Ground-state bootstrap of an anharmonic well in a magnetic field

A spinless particle of unit mass and charge moves in ℝ², with ħ = 1, in a uniform field B = 2 across the plane. H = ½(p − A)² + V, with A = ½B(−y, x) and
  V = −0.5x² + 0.25x⁴ + 2y² + 0.5y⁴ − 0.1x²y.
Bound the ground energy E₀ on both sides.

Bounds, including those on V and trial energies, are rounded outwards (lower ones down, upper ones up). Widths, growth factors and percentages come from the printed numbers, and keep two significant digits.

Expanded,
  H = 0.5p_x² + 0.5p_y² − xp_y + yp_x + 0.25x⁴ + 0.5y⁴ − 0.1x²y + 2.5y².
Means are averaged over the symmetry x → −x with complex conjugation. The equations of motion are
  i[H, x] = p_x + y
  i[H, y] = p_y − x
  i[H, p_x] = p_y − x³ + 0.2xy
  i[H, p_y] = −p_x − 2y³ + 0.1x² − 5y
and stationarity gives
  O = x: ⟨p_x⟩ + ⟨y⟩ = 0
  O = p_y: −⟨p_x⟩ − 2⟨y³⟩ + 0.1⟨x²⟩ − 5⟨y⟩ = 0
  O = xy: ⟨xp_y⟩ + ⟨yp_x⟩ − ⟨x²⟩ + ⟨y²⟩ = 0
  O = xp_x: ⟨p_x²⟩ + ⟨xp_y⟩ + ⟨yp_x⟩ − ⟨x⁴⟩ + 0.2⟨x²y⟩ = 0
  O = yp_y: ⟨p_y²⟩ − ⟨xp_y⟩ − ⟨yp_x⟩ − 2⟨y⁴⟩ + 0.1⟨x²y⟩ − 5⟨y²⟩ = 0
No operator lowers the ground energy, so ⟨O†[H, O]⟩ ≥ 0:
  O = x − iy: −⟨xp_y⟩ + ⟨yp_x⟩ + ⟨x²⟩ + ⟨y²⟩ + 1 ≥ 0
  O = p_x + ip_y: −⟨p_x²⟩ − ⟨p_y²⟩ + ⟨x³p_y⟩ − 2⟨y³p_x⟩ + 0.1⟨x²p_x⟩ − 0.2⟨xyp_y⟩ − 5⟨yp_x⟩ + 1.5⟨x²⟩ + 3⟨y²⟩ − 0.1⟨y⟩ + 2.5 ≥ 0
  O = p_x − ip_y: ⟨p_x²⟩ + ⟨p_y²⟩ − ⟨x³p_y⟩ + 2⟨y³p_x⟩ − 0.1⟨x²p_x⟩ + 0.2⟨xyp_y⟩ + 5⟨yp_x⟩ + 1.5⟨x²⟩ + 3⟨y²⟩ − 0.1⟨y⟩ + 2.5 ≥ 0
  O = p_x − ix: −⟨p_x²⟩ + ⟨xp_y⟩ − ⟨yp_x⟩ − ⟨x⁴⟩ + 0.2⟨x²y⟩ + 1.5⟨x²⟩ − 0.1⟨y⟩ + 0.5 ≥ 0
  O = p_y − iy: −⟨p_y²⟩ + ⟨xp_y⟩ − ⟨yp_x⟩ − 2⟨y⁴⟩ + 0.1⟨x²y⟩ − 2⟨y²⟩ + 3 ≥ 0
Products of x and p are Weyl-ordered.

The lowest Landau level and V ≥ −0.252, which a sum of squares proves, give E₀ ≥ 0.748. With mixed moments, H equals 1.22 + v†Gv, where the positive pivots of G's Gaussian elimination show that it is a sum of squares:
  v = (ip_y, p_x, y², x², y, ix, 1), G = [0.5, 0.317, 0.008, −0.018, 1.12, −0.5, 0.001; 0.317, 0.5, 0, 0, 0.5, −0.45, 0; 0.008, 0, 0.5, 0, 0, −0.006, −0.093; −0.018, 0, 0, 0.25, −0.05, 0.013, −0.281; 1.12, 0.5, 0, −0.05, 2.686, −1.03, 0.008; −0.5, −0.45, −0.006, 0.013, −1.03, 0.562, −0.001; 0.001, 0, −0.093, −0.281, 0.008, −0.001, 0.35], pivots ≈ 0.50, 0.30, 0.50, 0.25, 0.029, 0.0024, 0.016
So E₀ ≥ 1.22.

By themselves, squares O†O with O above weight 2 add nothing, since their leading terms can't cancel. They count in the rows that impose both ⟨O†O⟩ ≥ 0 and ⟨O†[H, O]⟩ ≥ 0. The weights are 1 for x and y and 2 for each momentum. The table has the least and greatest ⟨H⟩ that the constraints allow, for all O up to a weight, from exactly checked semidefinite duals. The width between them is relative to E₀ − min V ≈ 1.78.

constraints | free moments | lower | upper | width | seconds
squares only | 16 | 1.24 | none | — | 0.02
both, weight 2 | 13 | 1.24 | 1.72 | 0.27 | 0.04
both, weight 3 | 27 | 1.5195 | 1.595 | 0.042 | 0.1
both, weight 4 | 43 | 1.526552 | 1.5291 | 0.0014 | 0.5
both, weight 5 | 70 | 1.52660733 | 1.5266093 | 1.1×10⁻⁶ | 3

A trial state with 46 oscillator states a mode gives E₀ ≤ 1.52660768. With constraints left out at weight 4, each bound's distance from the opposite end of the best interval, [1.52660733, 1.52660768], grows by the factor in brackets:

restriction | lower | upper
momenta appear in no product | 1.510 (×300) | 1.72 (×78)
no product of two momenta | 1.52604 (×10) | 1.5310 (×1.8)
no O above weight 2 mixes variables | 1.5251 (×27) | 1.547 (×8.2)
⟨O†[H, O]⟩ ≥ 0 only to weight 3, stationarity kept | 1.5195 (×130) | 1.595 (×27)
⟨O†O⟩ only to weight 3 | 1.5229 (×67) | 1.567 (×16)

With ⟨H⟩ at most the trial state's energy, the constraints bound other means, beside uncertified values.

mean of | certified at weight 4 | an optimum with squares only
L = xp_y − yp_x | [0.2429, 0.2449] | 0.67
x² + y² | [0.8016, 0.8035] | 1.31
y | [0.01219, 0.01223] | 0.022
x² − y² | [0.4336, 0.4355] | 0.94
(x² + y²)² | [1.2718, 1.2752] | 1.71

The trial states (x + iy)ᵐ exp(−(x² + y²)/4v) have energies
  m = 0: 0.25/v + 2.5v + 2.25v² ≤ 1.764 at v = 0.26
  m = 1: 0.5/v − 1 + 5v + 6.75v² ≤ 2.672 at v = 0.25
At B = 0, weight 4 and a trial state put the ground energy in [1.225845, 1.225898], so the diamagnetic shift is in [0.3007093, 0.3007627]. Keeping the zero-field state adds B²⟨x² + y²⟩/8 ≈ 0.444, which is 48% above the shift's upper bound. In other fields, at weight 4:

B | E₀ | ⟨xp_y − yp_x⟩
1 | [1.3054, 1.3089] | [0.1143, 0.1207]
3 | [1.8499, 1.8524] | [0.372, 0.387]
4 | [2.2378, 2.2417] | [0.528, 0.556]